Contact forces on a line: energy bounds for AABBC with masses 1 : 1 : 2

Particles on a continuous line, at zero total momentum, have H = Σpᵢ²/2mᵢ − Σgᵢⱼ δ(xᵢ − xⱼ), with ħ = 1, masses m_A = 1, m_B = 1 and m_C = 2, and couplings g_AA = 3, g_AB = 1, g_AC = 2, g_BB = 1 and g_BC = −1. Like particles are bosons. Bound the bottom E of the spectrum of AABBC, and test its stability.

Bounds given as decimals are rounded outwards (lower ones down, upper ones up), and decimal values of ε down. Percentages come from the printed numbers.

Pairs. If the kinetic energy is shared out as Σaᵢⱼpᵢⱼ², with pᵢⱼ conjugate to xᵢ − xⱼ, each attractive pair contributes at least −g²/4a. With μ the reduced mass, the naive a = 1/(8μ) drops the pairs' overall motion, and Hall and Post's a = (mᵢ + mⱼ)/(2μΣm) does not. Their optimized version also mixes spectators' momenta into each pᵢⱼ (particles are numbered alphabetically). Percentages are gaps to the best upper bound, relative to its size.
The attractive pairs AA, AB, AC and BB get a = (1/4, 1/4, 3/16, 1/4) and E ≥ −9 + 4 × (−1) + 2 × (−16/3) − 1 = −74/3 (210%), or a = (1/3, 1/3, 3/8, 1/3) and E ≥ −27/4 + 4 × (−3/4) + 2 × (−8/3) − 3/4 = −95/6 (99%). With p₁₂ = (p₁ − p₂)/2, p₁₃ = (p₁ − p₃)/2 + (37/131)p₂ + (41/262)p₄ + (75/262)p₅, p₁₅ = (p₁ − p₅)/2 − (1/36)p₂ − (1/54)(p₃ + p₄) and p₃₄ = (p₃ − p₄)/2, the shares can be a = (0.68487, 0.34859, 0.44718, 0.39890), rounded down, and E ≥ −11.254 (42%).

Orderings. Cut space into the orderings of the particles, and split each contact's g into shares y and y′ for the two orderings that meet there. In one ordering, give the particles numbers u that step up by y from left to right. Completing the squares |∂ᵢΨ + 2mᵢuᵢΨ|², with Σmu shifted to 0, absorbs those shares and leaves the energy ε = −2[Σmu² − (Σmu)²/Σm], so E ≥ min ε. One choice is y = g/2. Another is Barta's, 2mᵢuᵢ = −∂ᵢ ln ψ for ψ = exp(−Σκᵢⱼ|xᵢ − xⱼ|) with κ = μg, and then ε is ψ's local energy. Mirror images are counted together.
Here κ = 3/2 (AA), 1/2 (AB), 4/3 (AC), 1/2 (BB) and −2/3 (BC).
ordering | ε for y = g/2 | 2mu from ψ | its ε
AABBC | −23/3 | −23/6, −5/6, 7/6, 13/6, 4/3 | −67/6
AABCB | −19/4 | −23/6, −5/6, 7/6, 8/3, 5/6 | −21/2
AACBB | −29/3 | −23/6, −5/6, 4, −1/6, 5/6 | −217/18
ABABC | −8/3 | −23/6, 1/6, 1/6, 13/6, 4/3 | −61/6
ABACB | −20/3 | −23/6, 1/6, 1/6, 8/3, 5/6 | −19/2
ABBAC | −32/3 | −23/6, 1/6, 7/6, 7/6, 4/3 | −55/6
ABBCA | −8/3 | −23/6, 1/6, 7/6, −4/3, 23/6 | −95/6
ABCAB | −4 | −23/6, 1/6, 0, 17/6, 5/6 | −211/18
ABCBA | −1 | −23/6, 1/6, 0, −1/6, 23/6 | −265/18
ACABB | −149/12 | −23/6, 4/3, 11/6, −1/6, 5/6 | −59/6
ACBAB | −8/3 | −23/6, 4/3, −7/6, 17/6, 5/6 | −77/6
BAABC | −10 | −5/6, −17/6, 1/6, 13/6, 4/3 | −43/6
BAACB | −50/3 | −5/6, −17/6, 1/6, 8/3, 5/6 | −13/2
BABAC | −32/3 | −5/6, −17/6, 7/6, 7/6, 4/3 | −37/6
BACAB | −13 | −5/6, −17/6, 0, 17/6, 5/6 | −157/18
BBAAC | −71/3 | −5/6, 1/6, −11/6, 7/6, 4/3 | −19/6
Halving is limited by BBAAC, where u = (0, 1/2, 1, 5/2, 7/2) and E ≥ −2[32 − 11²/6] = −71/3 (198%). Barta's choice is limited by ABBCA, and gives E ≥ −95/6 (99%).

Best shares. Maximizing min ε, with y + y′ ≥ g at each contact, is a convex problem, whose solution is rounded here. The last column compares its multipliers with the orderings' probabilities in the best one-term trial state, each rounded so that they add up to 1.
ordering | y | ε | probability
AABBC | 1.5, 0.66, 0.5, −0.79 | −8.236 | 0.032 / 0.019
AABCB | 1.5, 0.96, −0.24, −0.21 | −8.275 | 0.043 / 0.040
AACBB | 1.5, 0.91, −0.76, 0.5 | −8.285 | 0.129 / 0.104
ABABC | 1.44, 0.34, 0.94, −0.74 | −8.293 | 0.032 / 0.020
ABACB | 1.66, 0.04, 0.71, −0.26 | −8.199 | 0.048 / 0.044
ABBAC | 1.47, 0.5, 0.06, 0.38 | −8.264 | 0.032 / 0.023
ABBCA | 1.42, 0.5, −0.84, 1.62 | −8.238 | 0.033 / 0.017
ABCAB | 1.62, −0.18, 1.29, −0.59 | −8.343 | 0.050 / 0.044
ABCBA | 1.59, −0.16, −0.16, 1.59 | −8.282 | 0.010 / 0.008
ACABB | 1.48, 1.09, −0.74, 0.5 | −8.229 | 0.127 / 0.132
ACBAB | 1.59, −0.82, 1.74, −0.42 | −8.268 | 0.068 / 0.051
BAABC | −0.44, 1.5, 0.93, −0.68 | −8.302 | 0.060 / 0.060
BAACB | −0.66, 1.5, 0.72, −0.32 | −8.222 | 0.109 / 0.129
BABAC | −0.47, 1.66, 0.07, 0.41 | −8.171 | 0.061 / 0.068
BACAB | −0.62, 1.28, 1.28, −0.62 | −8.296 | 0.059 / 0.064
BBAAC | 0.5, −0.66, 1.5, 0.52 | −8.261 | 0.107 / 0.177
So E ≥ −8.343, and with six decimals in y, E ≥ −8.257 (3.8%, 0.1 s).

Upper bounds. The state exp(−Σ c × gap between neighbours) is continuous if each rate c depends only on the two groups that the gap separates, and an ordering then has weight Π1/c, as does its mirror image.
Barta's ψ has c = 23/6 (A|ABBC), 5/6 (B|AABC), 4/3 (C|AABB), 14/3 (AA|BBC), 11/3 (AB|ABC), 5/2 (AC|ABB), 2/3 (BB|AAC) and 7/2 (BC|AAB), and the weighted mean of its ε gives E ≤ −6.700. Rates (3.5, 1.2, 2.6, 4.3, 3.9, 3.4, 1.5, 3.9) give −7.826, and a sum of six such terms gives −7.953 (13 s).

Result. The same method bounds the fragments, whose energies are the break-up thresholds. For the whole cluster, −8.257 ≤ E ≤ −7.953. The thresholds obey E(AABC) ≥ −7.104, E(AAC) + E(BB) ≥ −6.816, E(AABB) ≥ −4.977 and E(AAB) + E(BC) ≥ −3.220, and the rest are no lower than the last, so AABBC is stable by at least 0.84.